The ground-state spin of Mn₁₃ as a ring of 13 with second-neighbour bonds

All 13 sites are Mn³⁺ (s = 2). H = Σ J Sᵢ·Sⱼ over 26 bonds (model values, cm⁻¹):
J = 20 on 1–3, 1–12, 2–4, 2–13, 3–5, 4–6, 5–7, 6–8, 7–9, 8–10, 9–11, 10–12, 11–13
J = 12 on 1–2, 1–13, 2–3, 3–4, 4–5, 5–6, 6–7, 7–8, 8–9, 9–10, 10–11, 11–12, 12–13
Without diagonalizing, which total spin from 0 to 26 has the least energy E(S)? M is the total Sᶻ.

Bounds are rounded outwards (lower ones down, upper ones up). Differences and the percentage come from the printed bounds.

Lieb–Mattis fails on the loop 1–2–3–1, with its 3 antiferromagnetic bonds. A best collinear state turns 2, 3, 6, 7, 10, 11 down and frustrates 1–12, 1–13, 2–3, 4–5, 6–7, 8–9, 10–11, 12–13, for an energy −1664 + 2×416 = −832 and |M| = 2. A matrix-product state certifies E(0) ≤ −1207.1. Any sector with a lower bound above that is out.

Split H − 110M into solvable pieces and their symmetry images, whose minima add up to a lower bound. S(A) sums the spins on the sites A, and a ⊗ b → c gives the sizes of two spins and of their sum. M′ is a piece's own M:
  14 S₁·S₃ − 28M′ is least at 2 ⊗ 2 → 1: 14×(−5) − 28×1 = −98 [13 images]
  3 S(1,2,3)² − 18M′ is least at spin 2: 3×6 − 18×2 = −18 [13 images]
Bonds in several pieces get their full J: 2×6 = 12 on 1–2; 14 + 6 = 20 on 1–3 (and bonds equivalent by symmetry). The pieces' fields total 2×28 + 3×18 = 110 on every site. Subtract the squares' s(s+1) terms, 702. The sum is −13×98 − 13×18 − 702 = −2210, so at M = S, E(S) ≥ −2210 + 110S. That reaches −1207.1 at S ≈ 9.12, and excludes S ≥ 10.

A moment bound minimizes ⟨H⟩ requiring only ⟨O†O⟩ ≥ 0 for spin polynomials O of a given degree (at degree 3, scalars and vectors on connected sites), and that S² acts as S(S+1) in the moments used. Optimality adds two facts about a sector's lowest state: ⟨[H, Sᵢ·Sⱼ×Sₖ]⟩ = 0, and ⟨[O, [H, O]]⟩ ≥ 0 for O = Σ c Sᵢ·Sⱼ. Certified bounds on E(S) (costs are for S = 0), with a dash where one wasn't run:
S | multiplets | degree 1 (6 moments, <0.1 s) ≥ | degree 2 (153, 0.2 s) ≥ | + optimality (153, 0.3 s) ≥ | + degree 3 (915, 2 s) ≥ | trial ≤
0 | 1,709,566 | −1499.6 | −1233.6 | −1228.4 | −1215.8 | −1207.1
1 | 4,950,738 | −1491.8 | −1226.3 | −1221.0 | −1208.2 | −1192.7
2 | 7,687,615 | −1476.0 | −1211.2 | −1205.8 | – | –
3 | 9,676,030 | −1452.4 | −1188.3 | – | – | –
4 | 1.1×10⁷ | −1420.8 | −1157.4 | – | – | –
5 | 1.1×10⁷ | −1381.4 | −1118.2 | – | – | –
6 | 1.0×10⁷ | −1334.1 | −1070.5 | – | – | –
7 | 9,391,590 | −1279.0 | −1013.9 | – | – | –
8 | 7,938,710 | −1215.9 | −948.5 | – | – | –
9 | 6,357,130 | −1145.0 | – | – | – | –
The spins not listed are already excluded.

Degree 1 removes S = 9; degree 2 removes S = 3 to 8; optimality removes S = 2; degree 3 removes none. E(0) is enclosed to 8.7 cm⁻¹ (0.72% of 1207.1). The bounds don't decide between S = 0 and 1. The trial energy for S = 1 is 14.4 cm⁻¹ above that for 0, and E(1) is enclosed to 15.5. The collinear 2 is ruled out.

Uncertified, symmetrized ⟨Sᵢ·Sⱼ⟩ at S = 0 in the last relaxation (trial state in brackets), for one bond of each symmetry class: −0.97 (−0.83) on 1–2, −4.09 (−4.15) on 1–3.